Proving the ground-state spin of a ligand-bridged pair of spin-1 ions, with a hole as the crystal field varies

The cluster has five orbitals and five electrons, with model parameters in eV:
- ions A and B: orbitals d₁ and d₂ at ε = −3.4; U = 4, J = 0.8
- ligand L: orbital p at ε = 0; no interaction
Each atom has Σ εᵢnᵢ + U Σ nᵢ↑nᵢ↓, plus Kanamori's (U − 5J/2)nᵢnⱼ − 2J Sᵢ·Sⱼ + J(c†ᵢ↑c†ᵢ↓cⱼ↓cⱼ↑ + h.c.) for each pair of its orbitals. The hopping −t Σσ (c†ᵢσ cⱼσ + h.c.) has t = 1.5 for A(d₁)–L(p) and B(d₁)–L(p).

Let H(λ) be this Hamiltonian with λ eV added to the levels of A(d₁) and B(d₁). E(S) is the finite model's lowest energy with five electrons and total spin S. Which spin is lowest at each point of 1.5 ≤ λ ≤ 4?

Lower bounds are rounded down (after a tiny safety margin that can shift even round values), intervals where the spin is proved are rounded inwards, and those that contain a crossing outwards. Percentages come from the printed intervals.

Values on a grid prove nothing in between, but each E is a minimum of functions linear in λ, and so is concave. It therefore lies above the chord through any two lower bounds, between their points, and below the straight line ⟨H(λ)⟩ of any one trial state, whose slope is that state's occupation of the raised orbitals. The lower bounds below come from verified Cholesky factorizations (the numbers of multiplets are 75 for S = 1/2 and 24 for S = 3/2; 0.1 s in all), and the lines from the lowest state at each point, rounded upwards.

λ | E(1/2) ≥ | line above E(1/2) | E(3/2) ≥ | line above E(3/2) | other spins ≥
1.5 | −10.2454 | −12.765 + 1.6798λ | −10.4917 | −13.0323 + 1.6938λ | −7.4001
2 | −9.4242 | −12.635 + 1.6055λ | −9.6627 | −12.9075 + 1.6225λ | −6.4001
2.37 | −9.0694 | −10.537 + 0.6193λ | −9.0720 | −12.7958 + 1.5713λ | −5.6601
2.4 | −9.0509 | −10.5235 + 0.6137λ | −9.0249 | −12.7861 + 1.5672λ | −5.6001
4 | −8.2733 | −9.7873 + 0.3786λ | −6.6775 | −12.1828 + 1.3764λ | −2.4001

The lines above E(1/2) from λ = 2.4 and 4 meet at λ ≈ 3.13143, at a height of −8.6017. The nearest rival chord, under E(3/2), is at −7.9518 there and clears both ends too, so S = 1/2 on that whole interval. Between λ = 2 and 2.37, the chord under E(1/2) minus the line −12.9075 + 1.6225λ above E(3/2) goes from 0.2383 to −0.007225, which gives S = 3/2 from 2 up to 2.359. Between λ = 2.4 and 2.37, the chord under E(3/2) minus the line −10.5235 + 0.6137λ above E(1/2) goes from 0.02572 to −0.002969, which gives S = 1/2 from 2.4 down to 2.374. The points were chosen one at a time, each near the middle of a long stretch that was still open. Using every interval's chords and the lines from its two ends, they decide this much:

point added | proved | share of the range left open
1.5 and 4 | S = 3/2 on (1.5, 1.77); S = 1/2 on (2.61, 4) | 34%
2 | S = 3/2 on (1.5, 2.22); S = 1/2 on (2.57, 4) | 14%
2.4 | S = 3/2 on (1.5, 2.358); S = 1/2 on (2.374, 4) | 0.64%
2.37 | S = 3/2 on (1.5, 2.37256); S = 1/2 on (2.37289, 4) | 0.013%

The quartet and the doublet cross somewhere in 2.37256 ≤ λ ≤ 2.37289. At λ = 2.37 their lines' slopes are 1.5713 and 0.6193, so raising λ favours the doublet.